Is there a complete gap above band 1 of a tetragonal lattice with space group P4/m?

An atom in the infinite continuum has H = −∇² + V with

V = 1.5 (cos x cos z + cos y cos z) + 0.8 [cos(2x + y) + cos(x − 2y)].

The coordinates are the phases bᵢ·r of the cell's reciprocal basis, so ∇² = ∂x² + ∂y² + 1.5∂z², with energies in units of ħ²b₁²/2m. Reciprocal vectors G = (h, j, l) have integer entries, and |G|² = h² + j² + 1.5l². Bound Δ = min E₂(k) − max E₁(k), over the whole Brillouin zone of the primitive cell.

Bounds are rounded outwards (lower ones down, upper ones up), and squared distances are rounded up. Percentages and bounds on Δ come from the printed numbers, unless marked “before rounding” or “by slope”.

Term by term, V ≥ v = −(1.5×2 + 0.8×2) = −4.6. Treated as separate oscillators (uncertified), the wells give Δ ≈ 0.88.

well at (in units of π) | per primitive cell | V | curvatures κ | quanta √(2κ) | lowest level
(1, 1, 0) | 1 | −4.60 | 4.50, 5.50, 5.50 | 3.00, 3.32, 3.32 | 0.22
(0.14, 0.47, 1) | 4 | −2.71 | 2.23, 3.28, 4.32 | 2.11, 2.56, 2.94 | 1.10
(0.35, 0.71, 0) | 4 | −1.24 | 0.359, 0.670, 4.59 | 0.847, 1.16, 3.03 | 1.28

Symmetry and time reversal leave 1/8 of the zone, a polyhedron with corners Γ = (0, 0, 0), Z = (0, 0, 1/2), M = (1/2, 1/2, 0), M′ = (1/2, −1/2, 0), A = (1/2, 1/2, 1/2) and A′ = (1/2, −1/2, 1/2), where |k|² ≤ 7/8. Plane waves up to a cutoff give upper bounds. On the rest H(k) ≥ d(G) = (|G| − |k|max)² − 4.6. If every d exceeds −0.1, subtracting Σ V|G⟩⟨G|V/(d + 0.1) over them (Schur) gives a lower matrix, whose levels below −0.1 are lower bounds at every k. Where a coarse search puts the edges, the two matrices give:

G² up to | waves | least d | E₁ at A | E₂ at X = (1/2, 0, 0)
4 | 31 | (√5 − 0.935)² − 4.6 ≈ −2.9 | ≤ −0.202, no lower bound | ≤ −0.209, no lower bound
7 | 73 | (√8 − 0.935)² − 4.6 ≈ −1.0 | ≤ −0.474, no lower bound | ≤ −0.285, no lower bound
11.5 | 153 | (√13 − 0.935)² − 4.6 ≈ 2.5 | [−0.645, −0.589] | [−0.3258, −0.3173]
18.5 | 291 | (√19 − 0.935)² − 4.6 ≈ 7.1 | [−0.6105, −0.6072] | [−0.31987, −0.31958]
25 | 425 | (√26 − 0.935)² − 4.6 ≈ 12.7 | [−0.60921, −0.60892] | [−0.319721, −0.319691]

With 425 waves, the symmetry points and corners show that Δ ≤ −0.319 + 0.61 = 0.291:

k | levels for V = 0 | E₁ | E₂
Γ | 0, 1 (×4) | [−0.707, −0.706] | [−0.269, −0.268]
X = (1/2, 0, 0) | 1/4 (×2) | [−0.657, −0.656] | [−0.320, −0.319]
Z | 3/8 (×2) | [−0.640, −0.639] | [−0.294, −0.293]
M | 1/2 (×4) | [−0.633, −0.632] | [−0.233, −0.232]
R = (1/2, 0, 1/2) | 5/8 (×4) | [−0.624, −0.623] | [−0.237, −0.236]
A | 7/8 (×8) | [−0.610, −0.608] | [−0.179, −0.177]

In between, use that H(k) − |k|² is affine in k. Cut the domain into eight cells and freeze the lowest state of each centre. Its energy is at least E₁ and convex in k, so the corners prove E₁ ≤ −0.358:

corners (worst 6 cells) | top Ritz value there
Γ, (1/2, 0, 1/4), M′, A′ | −0.451, −0.561, −0.498, −0.358
Γ, Z, (1/2, 0, 1/2), A′ | −0.414, −0.543, −0.509, −0.363
Γ, Z, A, (1/2, 0, 1/2) | −0.414, −0.543, −0.363, −0.509
Γ, M, M′, (1/2, 0, 1/4) | −0.565, −0.379, −0.379, −0.571
Γ, (1/2, 0, 1/4), (1/2, 0, 1/2), A′ | −0.396, −0.603, −0.528, −0.382
Γ, (1/2, 0, 1/4), A, (1/2, 0, 1/2) | −0.396, −0.603, −0.382, −0.528

For E₂, cut the domain afresh, and in each cell add to the lower matrix a large multiple of the projector on the centre's lowest state. That has rank one, so the least eigenvalue μ is still at most E₂. For any point c, μ − |k − c|² is concave in k, so its least value at the corners bounds the whole cell. With rounded entries this gives E₂ ≥ −0.471:

corners (worst 6 cells) | μ there | c | squared distance to c | least difference
Γ, (1/2, 0, 1/4), (1/2, 0, 1/2), A′ | −0.302, −0.286, −0.240, −0.181 | (0.23, −0.19, 0.23) | 0.169, 0.110, 0.219, 0.279 | −0.471
Γ, (1/2, 0, 1/4), A, (1/2, 0, 1/2) | −0.301, −0.286, −0.180, −0.240 | (0.23, 0.19, 0.23) | 0.169, 0.110, 0.279, 0.219 | −0.470
Γ, Z, (1/2, 0, 1/2), A′ | −0.296, −0.300, −0.241, −0.182 | (0.19, −0.19, 0.25) | 0.166, 0.166, 0.226, 0.286 | −0.468
Γ, Z, A, (1/2, 0, 1/2) | −0.296, −0.300, −0.182, −0.241 | (0.19, 0.19, 0.25) | 0.166, 0.166, 0.286, 0.226 | −0.468
Γ, (1/2, 0, 1/4), M′, A′ | −0.298, −0.287, −0.236, −0.181 | (0.22, −0.22, 0.21) | 0.163, 0.130, 0.223, 0.283 | −0.464
Γ, M, A, (1/2, 0, 1/4) | −0.298, −0.236, −0.181, −0.288 | (0.22, 0.22, 0.21) | 0.163, 0.223, 0.283, 0.130 | −0.464

Conversely, E₁ ≥ −0.60921 at A and E₂ ≤ −0.319691 at X = (1/2, 0, 0), so Δ ≤ 0.289519. The slack is the distance to that, as a share of its size. Now bisect the worst cell repeatedly, each half keeping its parent's bound if that is better. Here the corner values and distances aren't rounded. For comparison, the last column uses only that √(E + 4.6) has slope at most 1 in k, with at least as many cells.

cells | max E₁ ≤ | min E₂ ≥ | Δ ≥ | slack | time | Δ ≥, by slope
3 + 3 | −0.133 | −0.560 | −0.427 | 247% | 0.3 s | −5.385
8 + 8 | −0.358 | −0.465 | −0.107 | 137% | 1.1 s | −4.108
40 + 40 | −0.521 | −0.352 | 0.169 | 42% | 6.9 s | −2.221
200 + 200 | −0.594 | −0.320 | 0.274 | 5.4% | 35 s | −1.051
800 + 200 | −0.60849 | −0.31994 | 0.28855 | 0.33% | 54 s | −0.543

So 0.28855 ≤ Δ ≤ 0.289519, and the gap is complete. Before rounding, the cutoff's uncertainty in the two levels behind the upper bound makes up 33% of this interval. Discarding the cells whose bounds rule them out puts the minimum within 0.16 of X = (1/2, 0, 0), up to symmetry. The oscillator estimate is about 3.0 times the gap.

The same proof at other depths gives:

V scaled by | max E₁ | min E₂ | Δ
0.25 | [0.642, 0.643] | [0.210, 0.212] | [−0.433, −0.430]
0.5 | [0.314, 0.315] | [0.096, 0.100] | [−0.219, −0.214]
0.75 | [−0.107, −0.102] | [−0.082, −0.080] | [0.020, 0.027]
1 | [−0.60921, −0.60849] | [−0.31994, −0.319691] | [0.28855, 0.289519]

The gap opens between 0.5 and 0.75 times this depth.